Handy–Bessis bounds for a superconducting island with Josephson energy 15 cos φ − 8 cos 3φ

A superconducting island has H = 4n² + V in units of its charging energy e²/2C, with V = 15 cos φ − 8 cos 3φ. The phase φ has period 2π, and n = −i d/dφ counts Cooper pairs, with no cut-off. V has local minima of −16.6 at φ ≈ ±2.26; a local minimum of 7.00 at φ = 0; a local maximum of −7.00 at φ = π; local maxima of 16.6 at φ ≈ ±0.880. Bound the lowest level, E₀.

Bounds, including derived ones, are rounded outwards (lower ones down, upper ones up). Widths come from the printed numbers.

The lowest state has no node, so cₜ = ∫ψ cos tφ dφ are the moments of a positive measure. For a test function h, (H − E)h = R with
  R = −4h″ + (15 cos φ − 8 cos 3φ − E)h.
At E = E₀, ∫Rψ dφ = 0. Taking h = cos tφ gives
  −4cₜ₊₃ + 7.5cₜ₊₁ + [4t² − E]cₜ + 7.5cₜ₋₁ − 4cₜ₋₃ = 0
With c₀ = 1, in terms of E, c₁ and c₂,
  c₃ = −0.125E + 1.875c₁
  c₄ = 1.875 + c₁ − 0.25Ec₁ + 0.875c₂
  c₅ = (−15E + 281c₁ + 256c₂ − 16Ec₂)/64
  c₆ = (161 − 72E + 2E² + 1200c₁ − 60Ec₁ + 225c₂)/64
  c₇ = (15360 − 585E + 13695c₁ − 2176Ec₁ + 32E²c₁ + 11008c₂ − 352Ec₂)/512

Their Toeplitz matrix must be positive. Where that fails, some h has R > 0, which the integral above forbids at E₀. At E = −11.4,
  h = 4 − cos φ + cos 2φ + cos 3φ
  h″ = cos φ − 4 cos 2φ − 9 cos 3φ
  R = 34.1 + 48.1 cos φ + 31.4 cos 2φ + 22.9 cos 3φ + 11.5 cos 4φ − 4 cos 5φ − 4 cos 6φ
R is positive, with minimum 1.6 at φ ≈ ±2.43. As h > 0 too, the local energy E + R/h exceeds E, and E₀ > −11.4 (Barta).
At E = −9.465,
  h = 505.3 − 584 cos φ + 57.1 cos 2φ + 87 cos 3φ − 41 cos 4φ + 4.8 cos 5φ + 2 cos 6φ − cos 7φ
  h″ = 584 cos φ − 228.4 cos 2φ − 783 cos 3φ + 656 cos 4φ − 120 cos 5φ − 72 cos 6φ + 49 cos 7φ
  R = 54.6645 + 79.79 cos φ + 43.3515 cos 2φ + 25.805 cos 3φ + 16.435 cos 4φ + 4.532 cos 5φ − 12.57 cos 6φ − 26.465 cos 7φ − 26.7 cos 8φ − 8 cos 9φ + 4 cos 10φ
R is positive, with minimum 0.18 at φ ≈ ±2.30. Also h > 0, so E₀ > −9.465.
At E = −8.9,
  h = −1060 + 1400 cos φ − 180 cos 2φ − 200 cos 3φ + 100 cos 4φ − cos 5φ
  h″ = −1400 cos φ + 720 cos 2φ + 1800 cos 3φ − 1600 cos 4φ + 25 cos 5φ
  R = 1866 + 1130 cos φ − 1078 cos 2φ − 1100 cos 3φ + 182.5 cos 4φ + 1361.1 cos 5φ + 792.5 cos 6φ − 400 cos 7φ + 4 cos 8φ
R is positive, with minimum 68 at φ ≈ ±2.75. Here h changes sign at φ ≈ ±0.621. Kept only where h < 0, so that hR < 0, the test function is a trial state of energy below E, so E₀ < −8.9.
At E = −9.437,
  h = −497.6 + 585 cos φ − 56 cos 2φ − 85.6 cos 3φ + 41 cos 4φ − 4.8 cos 5φ − 2 cos 6φ + cos 7φ
  h″ = −585 cos φ + 224 cos 2φ + 770.4 cos 3φ − 656 cos 4φ + 120 cos 5φ + 72 cos 6φ − 49 cos 7φ
  R = 34.0488 + 36.645 cos φ + 0.228 cos 2φ − 13.1072 cos 3φ − 11.083 cos 4φ − 8.7976 cos 5φ + 7.026 cos 6φ + 26.437 cos 7φ + 26.7 cos 8φ + 8 cos 9φ − 4 cos 10φ
R is positive, with minimum 0.34 at φ ≈ ±2.56. Here h < 0, so the local energy E + R/h is below E, and E₀ < −9.437.
The table has the best bounds found as more moments are used, each with an exactly checked h. Diagonalization guides the search for E. The interval's width is relative to the first excitation energy, E₁ − E₀ ≈ 5.92.

moments up to | largest parity block | E₀ | width | seconds
harmonic 4 | 3 | [−15.3, 0.1] | 2.6 | 0.04
harmonic 6 | 4 | [−10.9, −5.6] | 0.90 | 0.03
harmonic 8 | 5 | [−9.86, −9.05] | 0.14 | 0.04
harmonic 10 | 6 | [−9.462, −9.441] | 0.0035 | 0.05
harmonic 12 | 7 | [−9.4537, −9.4484] | 9.0×10⁻⁴ | 0.05
harmonic 14 | 8 | [−9.45111, −9.45091] | 3.4×10⁻⁵ | 0.07
harmonic 16 | 9 | [−9.4510135, −9.4510103] | 5.4×10⁻⁷ | 0.08
harmonic 20 | 11 | [−9.45101190, −9.45101188] | 3.4×10⁻⁹ | 0.1

E₀ is concave in the coefficient of cos φ in V, with slope ⟨cos φ⟩. The same method gives E₀ ≥ −8.7339017 at 14 and E₀ ≥ −10.1766619 at 16. The chords to E₀ ≤ −9.45101188 at 15 put ⟨cos φ⟩ in [−0.7257, −0.7171], and diagonalization gives −0.7215.

Let E* be the lowest level for V = 7.5 cos φ − 8 cos 3φ. With test functions h,
  R = −4h″ + (7.5 cos φ − 8 cos 3φ − E)h
  −4cₜ₊₃ + 3.75cₜ₊₁ + [4t² − E]cₜ + 3.75cₜ₋₁ − 4cₜ₋₃ = 0
  c₃ = (−2E + 15c₁)/16
  c₄ = (15 + 16c₁ − 4Ec₁ − c₂)/16
  c₅ = (−30E + 209c₁ + 1024c₂ − 64Ec₂)/256
At E = −4.36,
  h = 701 − 649 cos φ − 34 cos 2φ + 147 cos 3φ − 46 cos 4φ + 0.2 cos 5φ + 4 cos 6φ − cos 7φ
  h″ = 649 cos φ + 136 cos 2φ − 1323 cos 3φ + 736 cos 4φ − 5 cos 5φ − 144 cos 6φ + 49 cos 7φ
  R = 34.61 + 24.36 cos φ + 20.46 cos 2φ + 8.92 cos 3φ + 7.44 cos 4φ − 0.628 cos 5φ + 2.44 cos 6φ − 1.36 cos 7φ − 4.55 cos 8φ − 16 cos 9φ + 4 cos 10φ
R is positive, with minimum 1.7 at φ ≈ ±1.46. Also h > 0, so E* > −4.36.
At E = −4.31,
  h = −696.8 + 657 cos φ + 36 cos 2φ − 146 cos 3φ + 47 cos 4φ − 4 cos 6φ + cos 7φ
  h″ = −657 cos φ − 144 cos 2φ + 1314 cos 3φ − 752 cos 4φ + 144 cos 6φ − 49 cos 7φ
  R = 44.542 + 36.67 cos φ + 19.41 cos 2φ + 16.39 cos 3φ + 31.07 cos 4φ + 17.25 cos 5φ − 5.49 cos 6φ − 2.69 cos 7φ + 3.75 cos 8φ + 16 cos 9φ − 4 cos 10φ
R is positive, with minimum 2.0 at φ ≈ ±2.44. Here h < 0, so the local energy E + R/h is below E, and E* < −4.31.
Moments up to harmonic 20 put E* in [−4.33706201, −4.33706199], and E* − E₀ in [5.11394987, 5.11394991].